The Neumann gap of a polyomino of 17 squares

· · · · · A ·
· · B · · C ·
· · D · E F G
· · H I J · ·
K L M · N O ·
· P · · · Q ·

With ∂ψ/∂n = 0 on the boundary of these 17 unit squares, the continuum −∇² has λ₁ = 0. Bound λ₂. Refine the bounds with high-order elements.

Bounds are rounded outwards (lower ones down, upper ones up). Widths come from the printed bounds.

Let m be the mean of ψ on a square. Over adjacent pairs, Σ(m − m′)² ≤ ∫|∇ψ|², and the variance within the squares is at most ∫|∇ψ|²/π². Adding the variances between and within them gives 1/λ₂ ≤ 1/a + 1/π², where a is the gap of the squares' graph Laplacian.

The graph is a tree. Join every pair of squares by its path. By Cauchy–Schwarz, 17/a is at most the largest total length of the paths through one link.

link | smaller side | sizes | each side's summed distances to it | total length
IJ | BDHIKLMP | 8, 9 | 19, 19 | 8×9 + 9×19 + 8×19 = 395
HI | BDHKLMP | 7, 10 | 12, 28 | 7×10 + 10×12 + 7×28 = 386
EJ | ACEFG | 5, 12 | 8, 33 | 5×12 + 12×8 + 5×33 = 321
EF | ACFG | 4, 13 | 4, 45 | 4×13 + 13×4 + 4×45 = 284
HM | KLMP | 4, 13 | 5, 41 | 4×13 + 13×5 + 4×41 = 281
LM | KLP | 3, 14 | 2, 54 | 3×14 + 14×2 + 3×54 = 232
JN | NOQ | 3, 14 | 3, 40 | 3×14 + 14×3 + 3×40 = 204
CF | AC | 2, 15 | 1, 59 | 2×15 + 15×1 + 2×59 = 163
NO | OQ | 2, 15 | 1, 54 | 2×15 + 15×1 + 2×54 = 153
DH | BD | 2, 15 | 1, 47 | 2×15 + 15×1 + 2×47 = 139
AC | A | 1, 16 | 0, 74 | 16 + 74 = 90
KL | K | 1, 16 | 0, 69 | 16 + 69 = 85
LP | P | 1, 16 | 0, 69 | 16 + 69 = 85
OQ | Q | 1, 16 | 0, 69 | 16 + 69 = 85
BD | B | 1, 16 | 0, 62 | 16 + 62 = 78
FG | G | 1, 16 | 0, 61 | 16 + 61 = 77

So a ≥ 17/395 and λ₂ ≥ 0.0428. The Laplacian has the diagonal (1, 1, 2, 2, 2, 3, 1, 3, 2, 3, 1, 3, 2, 2, 2, 1, 1). With 0.0687 taken off it, the pivots are 0.931, 0.931, 0.858, 0.858, 1.93, 1.25, 0.130, 1.77, 1.36, 0.137, 0.931, 1.86, −0.671, 8.39, 1.81, 0.068, 0.0028. Only M's is negative, so a > 0.0687 and λ₂ ≥ 0.0682. From above, try a bilinear ψ with these corner values:

  ·   ·   ·   ·   · −22 −23   ·
  ·   ·  13  13   · −21 −21   ·
  ·   ·  12  13 −12 −16 −19 −20
  ·   ·  12   9  −5 −12 −18 −20
 23  22  16  10  −4  −7  −8   ·
 23  22  19  16  −7  −7  −8   ·
  ·  21  22   ·   ·  −8  −8   ·

Summed from A to Q, ∫|∇ψ|² = (16 + 4 + 96 + 46 + 372 + 168 + 16 + 168 + 1182 + 220 + 6 + 144 + 252 + 36 + 6 + 28 + 4)/6 = 1382/3, ∫ψ² = (17038 + 5854 + 13386 + 4780 + 4740 + 9588 + 13348 + 5052 + 816 + 1870 + 18228 + 14112 + 8496 + 1422 + 2028 + 15886 + 2164)/36 = 34702/9 and ∫ψ = 3/4. Without its mean, ψ gives λ₂ ≤ 0.120. On triangles of diameter h, Crouzeix–Raviart elements with Liu's correction, and conforming linear ones, give these lower and upper bounds:

h | edges | lower | upper | width/upper | time
1 | 120 | 0.084 | 0.121 | 31% | 9 ms
1/2 | 444 | 0.092 | 0.107 | 14% | 20 ms
1/4 | 1704 | 0.0958 | 0.1016 | 5.7% | 40 ms
1/8 | 6672 | 0.0974 | 0.0998 | 2.4% | 0.2 s (also bounding λ₃ to λ₆)

The finest mesh also proves λ₃ ≥ ρ = 0.206. For a normalized trial state u of energy Λ < ρ and a field σ with div σ = −Λu and σ·n = 0 on the walls, let η² = ∫|σ − ∇u|². Lehmann–Goerisch gives 1/λ₂ ≤ 1/Λ + ρη²/(Λ²(ρ − Λ)).

degree | triangles | η² | lower | upper Λ | width/upper | time
2 | 68 | 0.0046 | 0.0933 | 0.1017 | 8.3% | 20 ms
3 | 356, graded | 5.6×10⁻⁵ | 0.09847 | 0.09858 | 0.11% | 40 ms
4 | 644, graded | 1.6×10⁻⁶ | 0.0985371 | 0.0985402 | 0.0031% | 0.1 s